Which of P, Q, G, T1 and T2 are needed: 8 electrons in 7 orbitals of the molecule C1=NOOC1

The molecule C₂H₃NO₂ (SMILES C1=NOOC1, with its heavy atoms numbered from the left). Bond lengths in Å: C1–N 1.26; C1–H6 1.07. We keep 8 electrons in 7 atom-centred combinations of RHF/6-31G orbitals, and freeze the other 30. They are 1 = sp(C1→N), 2 = sp(N→C1), 3 = sp(C1→H6), 4 = s(H6), 5 = sp(N), 6 = p(C1), 7 = p(N).

H = Σ h_pq E_pq + ½ Σ (pq|rs)(E_pq E_rs − δ_qr E_ps), where E_pq = a_p†a_q + b_p†b_q, and a and b annihilate up and down electrons. Our bounds are for this finite model, defined by these rounded integrals, with h_pq = h_qp, (pq|rs) = (qp|rs) = (rs|pq) and all others zero. Repulsion integrals under 6 were replaced by their mean field. All energies are in millihartree.
h11 = −3817, h22 = −4458, h33 = −3592, h44 = −2607, h55 = −3858, h66 = −3379, h77 = −3848, h12 = −720, h13 = −128, h14 = −105, h15 = 9, h23 = 63, h24 = −79, h25 = −177, h34 = −413, h35 = −40, h45 = 10, h67 = −126
(11|11) = 802, (11|22) = 584, (11|33) = 653, (11|44) = 376, (11|55) = 391, (11|66) = 611, (11|77) = 440, (22|22) = 1009, (22|33) = 420, (22|44) = 274, (22|55) = 644, (22|66) = 425, (22|77) = 745, (33|33) = 826, (33|44) = 508, (33|55) = 305, (33|66) = 616, (33|77) = 334, (44|44) = 824, (44|55) = 228, (44|66) = 378, (44|77) = 237, (55|55) = 760, (55|66) = 311, (55|77) = 647, (66|66) = 604, (66|77) = 353, (77|77) = 738
(12|12) = 17, (13|13) = 64, (14|14) = 9, (15|15) = 17, (16|16) = 71, (23|23) = 10, (25|25) = 43, (27|27) = 90, (34|34) = 14, (36|36) = 73, (57|57) = 79
(11|12) = 33, (11|13) = 14, (11|14) = 31, (11|15) = −61, (11|25) = 13, (11|34) = −24, (11|35) = 7, (11|45) = −6, (22|12) = 22, (22|13) = 14, (22|14) = 23, (22|15) = −9, (22|23) = −51, (22|25) = 27, (22|34) = −11, (22|35) = 8, (22|67) = −6, (33|13) = 13, (33|14) = 6, (33|15) = −41, (33|23) = 31, (33|25) = 16, (33|35) = −7, (33|67) = −11, (44|13) = 12, (44|14) = −31, (44|15) = −13, (44|23) = 18, (44|25) = 13, (44|34) = 21, (44|45) = −6, (55|12) = −10, (55|13) = 17, (55|14) = 12, (55|15) = 39, (55|23) = −25, (55|25) = 16, (55|45) = 9, (55|67) = −15, (66|12) = 8, (66|13) = 6, (66|14) = 16, (66|15) = −43, (66|23) = 12, (66|25) = 11, (66|34) = −11, (77|13) = 13, (77|14) = 16, (77|15) = 16, (77|23) = −35, (77|25) = 22, (77|34) = −6, (77|67) = −12
(12|15) = −7, (12|67) = 6, (13|14) = −6, (13|15) = 6, (13|25) = 10, (16|17) = 10, (16|27) = 24, (16|36) = 37, (16|56) = −11, (16|57) = 11, (17|27) = 8, (17|57) = 10, (27|36) = 8, (27|37) = −8, (27|57) = 47, (36|56) = −7, (36|57) = 7, (56|57) = −6

We want the energy E of the lowest singlet to within 1. In which order should the standard conditions be added, and which make others redundant? The variational 2-RDM (two-electron reduced density matrix) lower bound, or bootstrap, is a semidefinite program. Its unknowns are the one- and two-body moments (expectation values), and it minimizes ⟨H⟩ under conditions that the true state meets. The moments that it finds, the minimizer, need not be those of any state. They can be taken real, and averaged over spin rotations and the changes of orbitals' signs that leave H unchanged. They obey the sum rules ⟨N⟩ = 8, ⟨E_pq N⟩ = 8⟨E_pq⟩ and ⟨S²⟩ = 0, with ⟨b_p†a_q S₊⟩ = 0 since S₊ = Σ a_p†b_p annihilates a singlet. The usual conditions are ⟨O†O⟩ ≥ 0 for every O that removes two electrons (the P condition), adds two (Q) or moves one (G), and each splits into a singlet and a triplet block by the spin of O. We start with G alone. We leave aside doublet T2, which is by far the largest block. At each step we try several further conditions, and keep the cheapest that meets the target, or else the cheapest that gains at least nine tenths as much as the best.

For orbital 1, say, α1 = a1†a1, β1 = b1†b1, α1′ = 1 − α1, n1 = E11, m1 = 2 − n1, q1 = n1 − 1, S1 is its spin, and s1 projects on single occupation. A configuration lists the number of electrons in each orbital. The upper bound comes from a trial state, here the lowest singlet eigenvector, at −19236.168. Its main configurations, with their weights rounded down, are 1111211 20.8%, 0211211 11.3%, 1120211 10.5%, 0220211 6.2%, 2011211 5.9%, 1111202 5.7%. Numbers are computed in floating point unless they are called proved. Proved bounds are rounded outwards. Unproved energies and gains can be off by 1 in their last digit, as we round them so that they add up. Working uses the printed numbers, an expectation value given without working uses the unrounded moments, and a 0 may be a small number rounded.

Step 1. G alone gives −19256.485, which leaves a gap of 20.317. We show a few of the moments, rounded, in units of 10⁻³. We mostly pick ones that differ a lot from the trial state's, or that a test below depends on.
moment | meaning | trial state | minimizer
s4 | s(H6) singly occupied | 570 | 595
S1·S2 | spin correlation of sp(C1→N) and sp(N→C1) | −401 | −423
S3·S4 | spin correlation of sp(C1→H6) and s(H6) | −423 | −443
E25² | a pair from sp(N) to sp(N→C1) | −8 | −54
E63² | a pair from sp(C1→H6) to p(C1) | −6 | −86
E64² | a pair from s(H6) to p(C1) | −6 | −87
E75² | a pair from sp(N) to p(N) | −23 | −77
Against the trial state, the minimizer changes the terms of H that move no electrons by −14.09. Among the others, it saves most on moving a pair from sp(C1→H6) to p(C1) (−5.81), then a pair from sp(C1→N) to sp(C1→H6) (−5.50), then a pair from sp(N) to p(N) (−4.23).

To find the numbered tests, we scan thousands of simple inequalities at the minimizer, and pick a few that it breaks, favouring short ones with a large estimated gain.

(1) This tests the amplitude for moving a pair from sp(N) to p(N) with the Q operators u = a5†b5†, v = a2†b2† and w = a7†b7†.
⟨u†u⟩ = ⟨α5′β5′⟩ = 1
⟨v†v⟩ = ⟨α2′β2′⟩ = ⟨1 − α2 − β2 + α2β2⟩ = 1000 − 570 − 570 + 288 = 148
⟨w†w⟩ = ⟨α7′β7′⟩ = ⟨1 − α7 − β7 + α7β7⟩ = 1000 − 523 − 523 + 180 = 134
⟨u†v⟩ = ⟨a2†b2†b5a5⟩ = −27
⟨u†w⟩ = ⟨a7†b7†b5a5⟩ = −38
⟨v†w⟩ = ⟨a7†b7†b2a2⟩ = −22
For O = 5u + v + w, ⟨O†O⟩ = 25(1) + 148 + 134 + 10(−27) + 10(−38) + 2(−22) = −387, which is impossible. The trial state gives 161.

(2) This tests the amplitude for moving an electron from sp(C1→H6) to s(H6) with the P operators u = a4b4, v = a3b4 and w = a6b6.
⟨u†u⟩ = ⟨α4β4⟩ = 122
⟨v†v⟩ = ⟨α3β4⟩ = 297
⟨w†w⟩ = ⟨α6β6⟩ = 138
⟨u†v⟩ = ⟨a4†a3β4⟩ = 190
⟨u†w⟩ = ⟨a6†b6†b4a4⟩ = −43
⟨v†w⟩ = ⟨a6†b6†b4a3⟩ = −3
For O = 5u − 3v + w, ⟨O†O⟩ = 25(122) + 9(297) + 138 − 30(190) + 10(−43) − 6(−3) = −251, which is impossible. The trial state gives 219.

Erdahl's T1 condition is ⟨O†O + OO†⟩ ≥ 0 for any sum O of products of three annihilators. The three-body terms cancel. T2 is like T1, but for products of a creator followed by two annihilators. Doublet or quartet limits O to that spin.
A condition's cost is its number of Lagrange multipliers: one for an equation or inequality, and r(r + 1)/2 for each spin block with r rows, which makes 3724 for P, Q and G. Its least eigenvalue is that of its matrix at the current minimizer, in the moments' units, with a row for each distinct product of operators. Its gain is the rise in the bound when we add it and solve again.
condition | cost | least eigenvalue | gain
singlet P | 406 | −56 | 7.014
triplet P | 231 | −1.5 | 0.164
singlet Q | 406 | −60 | 10.512
triplet Q | 231 | −2.2 | 1.234
doublet T1 | 6328 | −51 | 16.735
quartet T1 | 630 | −4.0 | 2.115
quartet T2 | 10878 | −25 | 16.767
We keep doublet T1, and the gap falls to 3.582.

Step 2. The unit is now 10⁻⁵.
moment | meaning | trial state | minimizer
m5 | holes in sp(N) | 688 | 1000
q6 | excess electrons in p(C1) | −4729 | −4215
S1·S2 | spin correlation of sp(C1→N) and sp(N→C1) | −40073 | −40420
E25² | a pair from sp(N) to sp(N→C1) | −814 | −2040
E75² | a pair from sp(N) to p(N) | −2330 | −4102

(3) This tests the amplitude for moving a pair from sp(N) to p(N) with the Q operators u = a5†b5†, v = a7†b7† and w = a2†b2†.
⟨u†u⟩ = ⟨α5′β5′⟩ = 76
⟨v†v⟩ = ⟨α7′β7′⟩ = ⟨1 − α7 − β7 + α7β7⟩ = 100000 − 52433 − 52433 + 18843 = 13977
⟨w†w⟩ = ⟨α2′β2′⟩ = ⟨1 − α2 − β2 + α2β2⟩ = 100000 − 57008 − 57008 + 29856 = 15840
⟨u†v⟩ = ⟨a7†b7†b5a5⟩ = −2051
⟨u†w⟩ = ⟨a2†b2†b5a5⟩ = −1020
⟨v†w⟩ = ⟨a7†b7†b2a2⟩ = −630
For O = 15u + 2v + w, ⟨O†O⟩ = 225(76) + 4(13977) + 15840 + 60(−2051) + 30(−1020) + 4(−630) = −67332, which is impossible. The trial state gives 12594.

(4) This tests the amplitude for moving an electron from sp(N→C1) to s(H6) with the T2 operators u = b5†a1a2, v = b2†a1a5 and w = b5†a1a4, writing (u,v) for ⟨u†v + vu†⟩.
(u,u) = ⟨α1α2β5′ + α1′α2′β5⟩ = ⟨1 − α1 − α2 − β5′ + α1α2 + α1β5′ + α2β5′⟩ = 100000 − 43198 − 57008 − 500 + 284 + 225 + 286 = 89
(v,v) = ⟨α1β2′α5 + α1′β2α5′⟩ = ⟨α1 − α1β2 − α1α5′ + β2α5′⟩ = 43198 − 27231 − 275 + 286 = 15978
(w,w) = ⟨α1α4β5′ + α1′α4′β5⟩ = ⟨1 − α1 − α4 − β5′ + α1α4 + α1β5′ + α4β5′⟩ = 100000 − 43198 − 41861 − 500 + 18205 + 225 + 142 = 33013
(u,v) = ⟨−a2†b2†b5a5⟩ = 1020
(u,w) = ⟨−a4†a2 + a4†a2α1 + a4†a2β5′⟩ = −2078 + 308 + 8 = −1762
(v,w) = ⟨−a4†b2†b5a5⟩ = −229
For O = 19u − v + w, (O,O) = 361(89) + 15978 + 33013 − 38(1020) + 38(−1762) − 2(−229) = −24138, which is impossible. The trial state gives 32981.

condition | cost | least eigenvalue | gain
singlet P | 406 | −183 | 0.738
triplet P | 231 | −35 | 0.031
singlet Q | 406 | −613 | 1.675
triplet Q | 231 | −88 | 0.319
quartet T1 | 630 | −38 | 0.077
quartet T2 | 10878 | −413 | 1.661
We keep singlet Q, and the gap falls to 1.907.

Step 3.
moment | meaning | trial state | minimizer
m5q7 | holes in sp(N) times excess electrons in p(N) | 270 | 450
q4q6 | excess electrons in s(H6) times excess electrons in p(C1) | 2022 | 1807
S3·S7 | spin correlation of sp(C1→H6) and p(N) | −2095 | −2213
S4·S6 | spin correlation of s(H6) and p(C1) | −2146 | −2309
E31 | an electron from sp(C1→N) to sp(C1→H6) | −3049 | −2990

(5) This tests the amplitude for moving two electrons from s(H6) and p(C1) to sp(N→C1) and p(N) with the T1 operators u = a3a4a6, v = a2a3a7 and w = a4a5a6.
(u,u) = ⟨α3α4α6 + α3′α4′α6′⟩ = ⟨1 − α3 − α4 − α6 + α3α4 + α3α6 + α4α6⟩ = 75
(v,v) = ⟨α2α3α7 + α2′α3′α7′⟩ = ⟨1 − α2 − α3 − α7 + α2α3 + α2α7 + α3α7⟩ = 24699
(w,w) = ⟨α4α5α6 + α4′α5′α6′⟩ = ⟨α5′ − α4α5′ + α4α6 − α5′α6⟩ = 19409
(u,v) = ⟨−a2†a7†a6a4⟩ = −1153
(u,w) = ⟨a3†a5 − a3†a5α4 − a3†a5α6⟩ = −993
(v,w) = 0
For O = 20u + v + w, (O,O) = 400(75) + 24699 + 19409 + 40(−1153) + 40(−993) + 2(0) = −11732, which is impossible. The trial state gives 6271.

(6) This tests the amplitude for moving two electrons from sp(N) and p(N) to sp(C1→N) and p(C1) with the Q operators u = b5†b7†, v = b1†b6† and w = b3†b7†.
⟨u†u⟩ = ⟨β5′β7′⟩ = ⟨β5′ − β5′β7⟩ = 73
⟨v†v⟩ = ⟨β1′β6′⟩ = ⟨1 − β1 − β6 + β1β6⟩ = 28833
⟨w†w⟩ = ⟨β3′β7′⟩ = ⟨1 − β3 − β7 + β3β7⟩ = 19398
⟨u†v⟩ = ⟨b1†b6†b7b5⟩ = 1077
⟨u†w⟩ = ⟨−b3†b5 + b3†b5β7⟩ = −986
⟨v†w⟩ = ⟨b3†b7†b6b1⟩ = −236
For O = 20u − v + w, ⟨O†O⟩ = 400(73) + 28833 + 19398 − 40(1077) + 40(−986) − 2(−236) = −4617, which is impossible. The trial state gives 6359.

condition | cost | least eigenvalue | gain
singlet P | 406 | −76 | 0.208
triplet P | 231 | 29 | 0.000
triplet Q | 231 | −22 | 0.046
quartet T1 | 630 | −46 | 0.142
quartet T2 | 10878 | −57 | 0.484
The last addition has raised the gain of quartet T1 from 0.077 to 0.142. We keep quartet T2, and the gap falls to 1.423.

Step 4.
moment | meaning | trial state | minimizer
m5q7 | holes in sp(N) times excess electrons in p(N) | 270 | 461
q4q6 | excess electrons in s(H6) times excess electrons in p(C1) | 2022 | 1907
S1·S3 | spin correlation of sp(C1→N) and sp(C1→H6) | 577 | 700
S2·S4 | spin correlation of sp(N→C1) and s(H6) | 588 | 708
E31 | an electron from sp(C1→N) to sp(C1→H6) | −3049 | −3037
Against the trial state, the minimizer changes the terms of H that move no electrons by −2.09. Among the others, it saves most on moving an electron from sp(C1→N) to sp(C1→H6) (−0.38), then an electron from sp(N) to sp(N→C1) (−0.31), then an electron from sp(N) to sp(C1→H6) (−0.12).

(7) This tests the amplitude for moving two electrons from sp(C1→H6) and p(C1) to sp(C1→N) and p(N) with the T1 operators u = a3a4a6, v = a1a4a7 and w = a4a5a6.
(u,u) = ⟨α3α4α6 + α3′α4′α6′⟩ = ⟨1 − α3 − α4 − α6 + α3α4 + α3α6 + α4α6⟩ = 77
(v,v) = ⟨α1α4α7 + α1′α4′α7′⟩ = ⟨1 − α1 − α4 − α7 + α1α4 + α1α7 + α4α7⟩ = 26408
(w,w) = ⟨α4α5α6 + α4′α5′α6′⟩ = ⟨α5′ − α4α5′ + α4α6 − α5′α6⟩ = 19463
(u,v) = ⟨a1†a7†a6a3⟩ = −1140
(u,w) = ⟨a3†a5 − a3†a5α4 − a3†a5α6⟩ = −962
(v,w) = ⟨−a1†a7†a6a5⟩ = 69
For O = 20u + v + w, (O,O) = 400(77) + 26408 + 19463 + 40(−1140) + 40(−962) + 2(69) = −7271, which is impossible. The trial state gives 9882.

(8) This tests the amplitude for moving an electron from p(C1) to p(N) with the Q operators u = b5†b7†, v = b5†b6† and w = b2†b6†.
⟨u†u⟩ = ⟨β5′β7′⟩ = ⟨β5′ − β5′β7⟩ = 397 − 326 = 71
⟨v†v⟩ = ⟨β5′β6′⟩ = ⟨β5′ − β5′β6⟩ = 397 − 213 = 184
⟨w†w⟩ = ⟨β2′β6′⟩ = ⟨1 − β2 − β6 + β2β6⟩ = 100000 − 56913 − 47673 + 27979 = 23393
⟨u†v⟩ = ⟨−b7†b6β5′⟩ = −98
⟨u†w⟩ = ⟨b2†b6†b7b5⟩ = −868
⟨v†w⟩ = ⟨−b2†b5 + b2†b5β6⟩ = −(−612) + (−654) = −42
For O = 20u + 10v + w, ⟨O†O⟩ = 400(71) + 100(184) + 23393 + 400(−98) + 40(−868) + 20(−42) = −4567, which is impossible. The trial state gives 7562.

condition | cost | least eigenvalue | gain
singlet P | 406 | −59 | 0.139
triplet P | 231 | 17 | 0.000
triplet Q | 231 | −18 | 0.061
quartet T1 | 630 | −29 | 0.095
We keep singlet P, and the gap falls to 1.284.

Step 5. The unit is now 10⁻⁴.
moment | meaning | trial state | minimizer
S1·S3 | spin correlation of sp(C1→N) and sp(C1→H6) | 58 | 72
S1·S4 | spin correlation of sp(C1→N) and s(H6) | −68 | −82
S2·S4 | spin correlation of sp(N→C1) and s(H6) | 59 | 73
E25 | an electron from sp(N) to sp(N→C1) | −130 | −124
E31 | an electron from sp(C1→N) to sp(C1→H6) | −305 | −303

condition | cost | least eigenvalue | gain
triplet P | 231 | 0.29 | 0.000
triplet Q | 231 | −1.3 | 0.042
quartet T1 | 630 | −2.2 | 0.079
We keep quartet T1, and the gap falls to 1.205.

We stop here, at our limit of five steps.

The bound falls short of the target.

T2′ extends T2 by letting each of its two squares add its own single annihilators, on any of the same orbitals, to O.
We are left with singlet G, triplet G, doublet T1, singlet Q, quartet T2, singlet P and quartet T1, which cost 21098 and leave 1.205. For comparison, P, Q and G leave 6.285, and all nine blocks leave 1.187. Adding all of T2′ to those, at a cost of 74781, would leave 0.143.

For the conditions that we kept, the Lagrange multipliers write H as a constant plus terms with nonnegative expectation values (a sum-of-squares certificate, too long to print). Rounding them and the trial state, checking in exact arithmetic and rounding the result outwards proves −19237.374 ≤ E ≤ −19236.167.
Evaluating the certificate in the trial state shows where the remaining gap is, rounded so as to add up: 0.436 in singlet G, 0.082 in triplet G, 0.291 in doublet T1, 0.068 in singlet Q, 0.268 in quartet T2, 0.013 in singlet P and 0.047 in quartet T1.